Sums of squares for the gap of a qutrit chain with a matrix-product ground state

On an infinite chain with the states |0⟩, |1⟩, |2⟩, Ω has amplitudes ⋯A(s₁)A(s₂)⋯, where
A(0) = [[1,0], [0,0]]
A(1) = [[2,1], [−2,−1]]
A(2) = [[2,3], [0,−1]]
In H = Σhᵢ, each h projects 2 adjacent sites on the kernel of their density matrix in Ω. Bound the bulk gap Δ.

All bounds are rounded outwards (lower ones down, upper ones up). The percentage width comes from the printed bounds, as does the percentage after “at least”, which is rounded down.

The entries of A(s₁)A(s₂) give the 2-site states that occur in Ω:
(1,1): |00⟩ + 2|01⟩ + 2|02⟩ + 2|10⟩ + 2|11⟩ + 4|12⟩ + 2|20⟩ − 2|21⟩ + 4|22⟩
(1,2): |01⟩ + 3|02⟩ + |11⟩ + 5|12⟩ − |21⟩ + 3|22⟩
(2,1): −2|10⟩ − 2|11⟩ − 4|12⟩ + 2|21⟩
(2,2): −|11⟩ − 5|12⟩ + |21⟩ + |22⟩
They span 4 of 9 dimensions. Products of length 2 span all 2×2 matrices and 3 sites have exactly 4 zero-energy states. So on any longer stretch those differ only by their end indices, and Ω is the infinite chain's only one. The range of h is the orthogonal complement, spanned by these vectors:
|11⟩ + |21⟩
2|00⟩ − |20⟩
|01⟩ + |02⟩ + |10⟩ − |11⟩ − |22⟩
3|01⟩ − |02⟩ − 2|20⟩
|01⟩ + |02⟩ − 2|10⟩ + 2|11⟩ − |12⟩ − 2|21⟩ − |22⟩

The transfer map E(X) = ΣA(s)XA(s)ᵀ is [[9,8,8,10], [−4,−4,−2,−4], [−4,−2,−4,−4], [4,2,2,2]] on X₁₁,X₁₂,X₂₁,X₂₂. From (x + 2)²(x − 1)(x − 6) = 0 its top eigenvalue is λ = 6, with left eigenvector L = [[16,13], [13,14]] and right R = [[2,−1], [−1,1]]. The next in modulus is −2, so the correlation length is 0.910.

One site has density matrix [[32,9,29], [9,20,8], [29,8,68]]/120. A single mode Σₓe^(ikx)(Oₓ − ⟨O⟩)Ω is orthogonal to Ω, so Δ is at most its energy f/S, where f and S are the Fourier sums over all x of ⟨O₀†HOₓ⟩ and of the connected Cₓ = ⟨O₀†Oₓ⟩. Cₓ and S come from unrounded values:
O | ⟨O⟩ | C₀, C₁, C₂ | f | k | S | Δ ≤
|0⟩⟨0| | 4/15 | 44/225, −2/75, −1/225 | 0.248 − 0.0529 cos k | π/2 | 68/333 | 1.22
|0⟩⟨1| | 3/40 | 773/4800, 31/1600, −9/1600 | 0.237 + 0.0745 cos k | 2π/3 | 0.152 | 1.32
|0⟩⟨2| | 29/120 | 0.508, −67/4800, 0.0189 | 0.60472 + 0.20157 cos k | π | 169/288 | 0.688
|1⟩⟨0| | 3/40 | 0.261, 31/1600, −9/1600 | 0.279 + 0.158 cos k | π | 689/3360 | 0.591
|1⟩⟨1| | 1/6 | 5/36, 0, 0 | 0.1437 − 0.02977 cos k | 0 | 5/36 | 0.821
|1⟩⟨2| | 1/15 | 253/450, −13/300, 71/5400 | 0.652 + 0.0864 cos k | π | 31/45 | 0.822
|2⟩⟨0| | 29/120 | 0.208, −67/4800, 0.0189 | 0.1643 + 0.02876 cos k | π | 413/1440 | 0.473
|2⟩⟨1| | 1/15 | 73/450, −13/300, 71/5400 | 0.1496 − 0.02625 cos k | π | 13/45 | 0.609
|2⟩⟨2| | 17/30 | 221/900, 1/25, 1/150 | 0.24357 + 0.099003 cos k | π | 223/1260 | 0.817
Optimizing a plane wave of one tensor B that replaces the A's on 1, 2, 3, 4, 5 sites (8, 24, 72, 216, 648 parameters, 2 s) gives Δ ≤ 0.3434, 0.33624, 0.33609, 0.33608, 0.33608 at k = π.

A short certificate, checked exactly, is M = 0.45{h₁,h₂} + 0.55{h₂,h₃} + {h₁,h₃} + 0.18h₁ + 0.4h₂ + 0.21h₃ ≥ 0, with h² = h. The anticommutators have total weight 1 at each distance up to 2, as in H², and farther terms commute and have products ≥ 0. So the translates of M add up to at most H² − 0.21H, and Δ ≥ 0.21.

Lower bounds. Let εₘ be the least nonzero level of m consecutive terms with open ends. Terms more than 1 apart commute, so their products are ≥ 0, and ‖h‖ ≤ 1. Squaring the block and adding its translates, as Knabe did, then gives Δ ≥ (mεₘ − 1)/(m − 1). Gosset and Mozgunov's weights j(m + 1 − j) on the terms give (25/21)(ε₄ − 1/5) at m = 4. More flexibly, a semidefinite program makes Σᵢⱼhᵢhⱼ/(m − |i − j|) − γΣhᵢ/m + Y⊗1 − 1⊗Y ≥ 0 on the block, where Y acts on the excited states of m − 1 terms, within each class of strings that they connect. Over all translates Y cancels and only distant products are missing, so H² ≥ γH and Δ ≥ γ.
m | largest matrix | εₘ ≥ | Knabe | Gosset–Mozgunov | unknowns in Y | γ | seconds
2 | 27 | 0.4587 | none | none | 15 | 0.0522 | 0.02
3 | 81 | 0.4180 | 0.127 | 0.163 | 276 | 0.319 | 0.1
4 | 243 | 0.3901 | 0.1868 | 0.226 | 3003 | 0.33570 | 9

What mattered at m = 3. Each version of that inequality is limited by a worst block state (uncertified), whose products at distance 0, 1, … add up to about the best γ, in units of its energy. With Y = 0 it has 31, 51, 18% of its energy on successive terms, whereas Y forces equal shares.
version | products by distance | γ
Y = 0 | 1.000, −0.867, 0.021 | 0.154
no products beyond distance 1 | 1.000, −0.899 | 0.100
full | 1.000, −0.724, 0.044 | 0.319

So 0.33570 ≤ Δ ≤ 0.33608, a width of 0.11% of the upper bound. The level ε₄ exceeds Δ by at least 16%. A ring of 9 sites has gap 0.365 (uncertified), but these bounds are for the infinite chain.